Weighted clusters for the spin-1/2 ring-exchange model on the bilayer J₁–J₂ honeycomb lattice, J = (1, 1, 1), K = −0.2

Spins 1/2 sit on the infinite bilayer J₁–J₂ honeycomb lattice. Its 2D cell has four sites (A1 to A4), and A2(−1,0) is A2 shifted by (−1,0) cells. Each cell's 20 bonds form three symmetry classes:
class 1, J₁ = 1: A1–A2, A1–A2(−1,0), A1–A2(0,−1), A3–A4, A3–A4(1,0), A3–A4(0,1) (in a layer, making separate nets)
class 2, J₂ = 1: A1–A1(1,0), A1–A1(0,1), A1–A1(1,−1), A2–A2(1,0), A2–A2(0,1), A2–A2(1,−1), A3–A3(1,0), A3–A3(0,1), A3–A3(1,−1), A4–A4(1,0), A4–A4(0,1), A4–A4(1,−1) (in a layer, making separate nets)
class 3, J₃ = 1: A1–A4, A2–A3 (rungs, making dimers)
H = Σ J Sᵢ·Sⱼ + K Σ R counts each bond once, with K = −0.2 and ħ = 1. Each cell has a term R on the rings A1–A1(0,1)–A2(−1,1)–A2(−1,0), A1–A1(1,−1)–A2(1,−1)–A2, A1–A1(1,0)–A2(1,−1)–A2(0,−1), A3–A3(0,1)–A4(1,1)–A4(1,0), A3–A3(1,−1)–A4(1,−1)–A4 and A3–A3(1,0)–A4(1,1)–A4(0,1). It is the cyclic permutation of the four spins plus its inverse. Bound the ground-state energy per site, e.

Bounds are rounded outwards (lower ones down, upper ones up). Unless stated otherwise, gaps and percentages come from the printed numbers.

Let c₁, c₂, c₃ be the means of ⟨S·S⟩ over each class and r that of ⟨R⟩ over the rings. Then e = 1.5 c₁ + 3c₂ + 0.5 c₃ − 0.3 r. One bond has S·S = −3/4, 1/4 at total spin 0, 1, with levels −0.75, 0.25. R lies between −2 and 2. Term by term, e ≥ −5 × 0.75 − (3/2) × 0.4 = −4.3500.

Any state bounds e from above. These repeat a unit along the given cell vectors, perhaps with commuting or disjoint gates on top, so that interval arithmetic can evaluate them on the infinite lattice.
optimized unit | repeated by | e ≤
eight unentangled spins | (1,0) (1,−2) | −0.7 + 10⁻⁶
one 16-site cluster | (2,0) (0,2) | −0.8164
one 16-site cluster joined by four 4-site gates | (2,0) (0,2) | −0.8663

For Anderson's cluster bound, spread one cell's total couplings, 6 for c₁, 12 for c₂, 2 for c₃ and −1.2 for r, over the matching terms in a cluster, to make an operator W. Averaged over its symmetry copies, ⟨W⟩ = 4e in the ground state, so e ≥ λ/4 for its lowest eigenvalue λ. The weights can be tuned, and other terms added with weights that cancel over equivalent places, since neither changes that average. These are five of 38 clusters tried with tuned weights, each the best trade-off of bound and simplicity in its size range, except IV, picked as a weaker contrast:
I, a triangle with five of its 17 neighbours: A1, A2, A1(1,0), A1(1,−1), A2(0,−1), A2(1,−1), A4, A4(1,0)
II, a class-1 bond with seven of its 14 neighbours: A1, A2, A3, A1(1,0), A1(0,1), A2(−1,0), A2(0,−1), A1(1,−1), A1(−1,1)
III, a triangle with nine of its 17 neighbours: A1, A2, A1(1,0), A1(0,1), A1(1,−1), A3, A2(0,−1), A2(1,−1), A2(1,0), A2(−1,0), A1(1,1), A1(−1,1)
IV, a class-2 triangle with six of its 18 neighbours and three further sites: A1, A1(1,0), A1(1,−1), A2, A2(0,−1), A2(1,−1), A4, A4(1,0), A4(1,−1), A3, A3(0,−1), A3(1,−1)
V, a class-2 bond with eleven of its 15 neighbours and one further site: A1, A1(1,0), A2, A1(0,1), A1(1,−1), A2(0,−1), A2(1,−1), A3, A2(1,0), A2(−1,0), A4, A4(1,0), A1(1,1), A1(−1,1)

The table has certified lower bounds on e, with the number of free weights in brackets. The gap is from a row's best bound to the best trial state's energy, relative to 0.7913, that state's depth below the infinite-temperature energy −0.075.
cluster | sites | bonds by class | equal weights | tuned weights | added pair terms | added four-site terms | gap | seconds
I | 8 | 6+7+2 | −1.6529 | −1.4766 (7) | −1.4634 (10) | −1.4601 (55) | 75% | 0.2
II | 9 | 7+10+1 | −1.4877 | −1.3694 (8) | −1.3377 (11) | −1.2513 (55) | 49% | 0.4
III | 12 | 11+16+1 | −1.3956 | −1.1651 (15) | −1.1559 (29) | not run | 37% | 1
IV | 12 | 12+12+6 | −1.4537 | none free | none free | none free | 74% | 0.1
V | 14 | 13+17+3 | −1.3837 | −1.1579 (18) | −1.1417 (40) | not run | 35% | 6
On V, tuned weights close 44% of the gap from −1.3837 and added pair terms 3.1%. The 9 sites of II beat the 12 of IV by 0.2024.

Number the sites of II from 1 to 9. Each row's terms share its weight evenly.
for | terms | equal weight | mean in a ground state of that W | tuned weight
c₁ | 1–2 | 6/7 | 0.040 | 1.6
c₁ | 1–6, 1–7 | 12/7 | −0.137 | 1.44
c₁ | 2–4, 2–5 | 12/7 | −0.122 | 2.32
c₁ | 6–9, 7–8 | 12/7 | −0.266 | 0.64
c₂ | 1–4, 1–5 | 2.4 | −0.138 | 2.97
c₂ | 1–8, 1–9 | 2.4 | −0.225 | 1.77
c₂ | 2–6, 2–7 | 2.4 | −0.149 | 4.32
c₂ | 4–5 | 1.2 | −0.303 | 1.09
c₂ | 4–8, 5–9 | 2.4 | −0.307 | 1.26
c₂ | 6–7 | 1.2 | −0.322 | 0.59
c₃ | 2–3 | 2 | −0.475 | 2
r | 8–4–2–7, 9–5–2–6 | −1.2 | 1.183 | −1.2
Equal weights let c₂ be −0.322 on 6–7 but −0.138 on the equivalent 1–4. Tuning gives these two terms the weights 0.59 and 1.5, and both means become −0.204 in a mixture of the tuned W's lowest states. For total Sᶻ = 1/2, 3/2, 5/2, 7/2, 9/2, W's lowest levels are −5.4778, −5.4761, −4.0906, −2.0567, 2.6000. With these rounded weights, interval Cholesky factorization proves W ≥ −5.4778, so e ≥ −1.3695. The table's −1.3694 comes from a separate certificate, with the weights tuned to seven decimals.

That optimum still tells apart operators that the lattice makes equivalent. Added terms equalize the sets (a), (b) and (c) in turn.
set | added terms | mean just before its turn | weight
(a) | S·S on 1–3 | 0.177 | 0.46
(a) | S·S on 3–4, 3–5 | −0.079 | −0.46
(b) | S·S on 2–8, 2–9 | 0.154 | −2.34
(b) | S·S on 4–7, 5–6 | 0.217 | 2.34
(c) | S·S on 4–6, 5–7 | −0.010 | 0.45
(c) | S·S on 6–8, 7–9 | −0.053 | −0.45
The twelve earlier weights are now 1.61, 2.33, 1.03, 1.03, 3.21, 3.05, 3.12, 0.34, 1.9, 0.38, 2, −1.2. With this rounding, W ≥ −5.3526, so e ≥ −1.3382, a gain of 0.0313. With unrounded weights, the three steps bring 46%, 44% and 10% of the gain. The table's −1.3377 comes from a separate certificate, with the weights tuned to seven decimals.

The best lower bound is the table's entry for V with added pair terms, whose certificate isn't printed. So −1.1417 ≤ e ≤ −0.8663, which is 0.1663 to 0.4417 below the unentangled state's −0.7.
uncertified mean | optimum of cluster V | best trial state | difference × coefficient in e
c₁ | −0.1196 | −0.1383 | −0.0281
c₂ | −0.1727 | −0.1060 | 0.2001
c₃ | −0.2778 | −0.2883 | −0.0053
r | 1.0171 | 0.6556 | 0.1085
The last column adds up to 0.2752, which differs from cluster V's gap of 0.2754 owing to rounding.

Retuning cluster III, without added terms, at other values of K gives these bounds, beside its uncertified means:
K | e ≥ | c₁ | c₂ | c₃ | r
−0.8 | −2.2809 | −0.15 | −0.13 | −0.20 | 1.32
−0.6 | −1.8889 | −0.15 | −0.14 | −0.21 | 1.29
−0.4 | −1.5101 | −0.14 | −0.15 | −0.24 | 1.22
0 | −0.9455 | −0.10 | −0.20 | −0.41 | 0.07
0.2 | −1.1369 | −0.12 | −0.17 | −0.31 | −0.95
0.6 | −1.7986 | −0.13 | −0.14 | −0.20 | −1.20
Used as a trial state at another K, the original ground state has energy e + (1.5 r)(K + 0.2), which can't be below that row's bound. Since e ≤ −0.8663, K = 0 gives r ≥ (−0.9455 + 0.8663)/0.3 ≥ −0.264 and K = −0.8 gives r ≤ (−2.2809 + 0.8663)/(−0.9) ≤ 1.572.